Bosons with frustrated hopping on the face-centred cubic lattice at fixed chemical potential: moment bootstrap

Each site of the infinite face-centred cubic lattice holds any number of bosons, n = b†b. A site has 12 neighbours.
H = Σ_⟨ij⟩ (b_i†b_j + h.c.) + 15 Σ n_i(n_i − 1) − 5 Σ n_i.
Bound e, the lowest energy per site over all particle numbers.

Bounds and proved ranges are rounded outwards (lower ends down, upper ends up). Gaps come from the rounded bounds.

For a first lower bound, dropping (b_i + b_j)†(b_i + b_j) ≥ 0 from every bond leaves 15n(n − 1) − 17n on each site. For n = 0, 1, 2, … this convex function starts 0, −17, −4, 39, so e ≥ −17.

Trial states give the upper bounds −5.021 from a mean-field product with ⟨n⟩ = 0.96 and |⟨b⟩| = 0.31; −5.165 from a product of clusters of 4 sites.

The bootstrap works with the moments of a large periodic lattice's ground state, which stays a ground state when averaged over the space group, complex conjugation and the global phase. Let 1 be a neighbour of site 0, and average over the choices. Then
e = −5⟨n⟩ + 15⟨b†²b²⟩ + 12⟨b₀†b₁⟩.
Minimizing this under constraints that the ground state obeys gives a lower bound. For any operators O, the matrix ⟨O†O′⟩ is positive (positivity), and ⟨[H, O]⟩ = 0 (stationarity). As no O can lower the energy, the matrix G(O, O′) = ½⟨O†[H, O′] + O′†[H, O]⟩ is positive too (stability). For example,
G(b, b) = 5⟨n⟩ − 30⟨b†²b²⟩ − 12⟨b₀†b₁⟩
G(b†, b†) = −5 + 55⟨n⟩ + 30⟨b†²b²⟩ + 12⟨b₀†b₁⟩
G(n, n) = −12⟨b₀†b₁⟩
G(b², b²) = −20⟨b†²b²⟩ − 60⟨b†³b³⟩ − 24⟨b₀†²b₀b₁⟩
G(b†b², b†b²) = −25⟨b†²b²⟩ − 85⟨b†³b³⟩ − 30⟨b†⁴b⁴⟩ − 24⟨b₀†²b₀b₁⟩ − 12⟨b₀†³b₀²b₁⟩
G(b†², b†²) = 40 + 440⟨n⟩ + 380⟨b†²b²⟩ + 60⟨b†³b³⟩ + 48⟨b₀†b₁⟩ + 24⟨b₀†²b₀b₁⟩
G(b, b†b²) = −25⟨b†²b²⟩ − 30⟨b†³b³⟩ − 12⟨b₀†²b₀b₁⟩

The first rung is positivity for the operators 1, b₀², b₀³, and b, b† and n on site 0 and its 12 neighbours. Later rungs add stationarity and stability, which grow with the moments in use, and these groups of operators with their adjoints (not counting any that the first rung has):
hops (24 operators): b_i†b_j, n_j on bonds at site 0
cubics (122 operators): b_i, n_i b_i, n_i b_j, b_i†b_j² on the hops' bonds
pairs (49 operators): b_i², b_i b_j there
quartics (73 operators): b_i†²b_i², b_i†²b_i b_j, n_i n_j there
integers: ⟨O†(n₀ − m)(n₀ − m − 1)O′⟩ is positive, for m = 0…3 and O of degree 2 or less
Each dual certificate is checked in interval arithmetic. Its residual is controlled by a priori bounds ⟨b†ᵏbᵏ⟩ ≤ 1.6, 0.89, 0.60, 0.48, … for k = 1, 2, …, which follow from G(bᵏ, bᵏ) ≥ 0.

Each row keeps the earlier constraints. Where there was a choice, the first column shows the gap that each candidate would leave, and the best was taken. Gaps to −5.165 are relative to the size of the best trial state's hopping energy, which is 0.350.
gap if added | added | moments | largest matrix | e ≥ | gap | seconds (other candidates excluded)
– | first rung | 11 | 14 | −9.001 | 1096% | 0.03
– | stationarity and stability | 19 | 14 | −9.001 | 1096% | 0.04
hops 638%, cubics 276%, pairs 1096%, quartics 1096%, integers 1096% | cubics | 88 | 74 | −6.130 | 276% | 0.4
hops 263%, pairs 267%, quartics 271%, integers 232% | integers | 154 | 74 | −5.978 | 232% | 0.6
hops 232%*, pairs 232%*, quartics 232% | quartics | 203 | 87 | −5.977 | 232% | 0.9
hops 219%, pairs 227% | hops | 913 | 111 | −5.931 | 219% | 19
– | pairs | 913 | 111 | −5.929 | 218% | 20
The last rung has 40 stationarity equations. Its gap is 507% without stability, 283% without cubics, 232%* without quartics, 229% without integers, 227% without hops, 220% without stationarity and 219% without pairs. An asterisk means that the solver stalled short of the optimum, and the entry is the best that was certified with those constraints or some of them.

Some optimal moments of the first and last rungs follow. They are uncertified, and quantities at an optimum use their unrounded values. Extremizing a moment on the last rung, with the energy held below the best trial state's, proves a range for it. A dash marks a first-rung moment that isn't in e, or a range that wasn't calculated.
moment | first rung | last rung | proved range
⟨n⟩ | 1.00 | 0.99 | 0.73 to 1.02
⟨b†²b²⟩ | 0.000 | 0.049 | 0.012 to 0.067
⟨b₀†b₁⟩ | −0.33 | −0.14 | −0.17 to −0.05
⟨n₀n₁⟩ | – | 0.971 | –
⟨b†³b³⟩ | – | 0.002 | –
At the last optimum, G(b, b†b²)² ≤ G(b, b) G(b†b², b†b²) reads 0.456² ≤ 5.20 × 0.309. The bounds leave open whether the density is exactly 1. In all, −5.929 ≤ e ≤ −5.165. Fitted to the last rung's moments, the operator A ≈ b₀ − 3.35n₀b₀ − 0.097 Σ_j b_j − 0.088n₀ Σ_j b_j + 1.29 Σ_j n_j b_j has ⟨A†A⟩ = 0.0011 before rounding, against 0.99 for its first term alone, so its square is a nearly tight constraint.

With stationarity, stability, cubics, integers and quartics added, at other chemical potentials:
coefficient of Σ n | e ≥ | trial state's e | ⟨n⟩
5/2 | −0.59 | −0.18 | 0.12 to 0.63
−25/2 | −13.48 | −12.66 | 0.91 to 1.05
−20 | −21.02 | −20.16 | 0.95 to 1.20